Zero-point energy of ¹³³Cs¹¹B from local energies

The ³Π state of ¹³³Cs¹¹B, not rotating and with electron spin ignored, is modelled in cm⁻¹ on the whole line by

H = −2.388 d²/dx² + V, V = 4997y² + 620y³ + 100y⁴, y = 1 − e⁻ˣ < 1.

Here x = 1.2(r − 3.142) for a bond length r in Å, and the reduced mass 10.167 u gives the kinetic coefficient K = 2.388. V was fitted to B3LYP/def2-TZVPP energies from 2.73 to 3.91 Å (rms error 1 cm⁻¹ about its unrounded minimum) and made to keep a single well outside that range; the rounded numbers define H.

Enclose the lowest eigenvalue E₀, and test the spectroscopic formulas for ¹³³Cs¹¹B against it. All claims are about this model, not about experiment.

Bounds, including any figure marked "at least", are rounded outwards (lower ones down, upper ones up). Slacks and percentages come from the printed numbers.

Expanding, V = 4997(x² − 0.8759x³ + 0.4172x⁴ + …). Perturbation theory then gives levels Y₀₀ + ωₑ(v + ½) − ωₑxₑ(v + ½)², with ωₑ = 2√(2.388·4997) = 218.4750421, ωₑxₑ = 1.9408111 and Dunham's constant Y₀₀ = −0.0271572.

A Morse curve D(y − η)² has levels (2v + 1)√(KD)(1 − η) − K(v + ½)². With D = 4044 and η = −0.0031, V minus that curve is about −0.03886 − 25.07y + 953y² + 620y³ + 100y⁴, which is at least −0.203 (lowest at y = 0.013). So

E₀ ≥ √(2.388·4044)·1.0031 − 2.388/4 − 0.203 ≥ 97.77.

For A = d/dx + W(y), H = K A†A + U with U = V − KW² + K(1 − y)dW/dy, so E₀ ≥ min U. A linear W repeats the Morse comparison. A term wy² in W would cancel the 620y³ at w ≈ 2.84, and keeps U bounded below for |w| < √(100/2.388) = 6.47. Take

W = −0.43792 + 45.718y + 2.837y²,
U ≈ 108.7166 − 0.005604y − 1.86y² + 0.5434y³ + 80.78y⁴.

U has minima 108.7058 at y = −0.109 and 108.7060 at y = 0.106, so E₀ ≥ 108.705. That removes 99.8% of the Morse bound's slack. It is still 0.020 under the best upper bound below, 108.7252142. In an uncertified grid solution the discarded K⟨A†A⟩ accounts for under 10⁻⁵ cm⁻¹, and the rest is the mean of U above the bound.

From above, take φ = exp(−45.3x − 45.7e⁻ˣ). Integrating by parts, 91.4⟨yⁿ⁺¹⟩ = (0.8 − n)⟨yⁿ⟩ + n⟨yⁿ⁻¹⟩, so ⟨y⟩ = 0.008753, ⟨y²⟩ = 0.01092177, ⟨y³⟩ = 4.813×10⁻⁵ and ⟨y⁴⟩ = 0.0003573. The kinetic energy is 2.388·45.3/2, and

E₀ ≤ ⟨H⟩ ≈ 54.08820 + 54.57607 + 0.02984 + 0.03573, at most 108.7299.

The local energy Hφ/φ ≈ 108.75 − 21.83y + 9.686y² + 620y³ + 100y⁴ has variance σ² = 2.9925. Also V ≥ 4060(y + 0.01)² − 2.2, which puts E₁ above 290.7. Temple's inequality, E₀ ≥ ⟨H⟩ − σ²/(E₁ − ⟨H⟩), then lowers ⟨H⟩ by 2.9925/(290.7 − 108.7299) ≈ 0.01645, to E₀ ≥ 108.7133.

Now multiply φ by a polynomial F(y). Any positive ψ gives Barta's bound E₀ ≥ min Hψ/ψ, which is the factorization with W = −ψ′/ψ; a linear program chooses F for it. Temple's bound uses the F of lowest energy (Ritz's). Each slack is the distance below 108.7252142, relative to the anharmonic shift |E₀ − ωₑ/2| = 0.512.

degree ≤ | Barta | slack | Temple | slack | Ritz (upper) | time
0 | −15165.47 | 2980000% | 108.7133 | 2.3% | 108.7299 | 200 ms
2 | −9396.52 | 1860000% | 108.713 | 2.4% | 108.7297 | 300 ms
4 | −5263.65 | 1050000% | 108.725172 | 0.0082% | 108.7252219 | 500 ms
6 | −2415.84 | 493000% | 108.7252141 | 2.0×10⁻⁵% | 108.7252142 | 1.1 s
8 | −557.06 | 130000% | 108.7252141 | 2.0×10⁻⁵% | 108.7252142 | 1.4 s

Barta's certificate for degree ≤ 6 is F = 1 + 3.2543y + 4.38025y² + 3.09135y³ + 1.20388y⁴ + 0.24531y⁵ + 0.020512y⁶. Its local energy dips to −2414.757 at y = −4.578, −2415.831 at y = −2.743, −2409.770 at y = −1.758 and −2415.704 at y = −0.989, while φ has an rms width of 0.10 in y. Sturm's theorem shows that neither F nor (H + 2415.84)(Fφ)/φ has a root with y ≤ 1.

No Barta bound in the table passes Temple's for φ alone. For ¹³³Cs¹¹B the best enclosure is 108.7252141 ≤ E₀ ≤ 108.7252142 cm⁻¹. Hence ωₑ/2 = 109.238 is too high by at least 0.51, ωₑ/2 − ωₑxₑ/4 = 108.7523 is too high by at least 0.027 and ωₑ/2 − ωₑxₑ/4 + Y₀₀ = 108.7251611 is too low by at least 5.2×10⁻⁵.

Gaps and ratios use the printed bounds unless stated. Intermediate decimals and uncertified values are each rounded from full precision. The final lower bound is the table's at degree 6, and the worked certificates are lower rungs.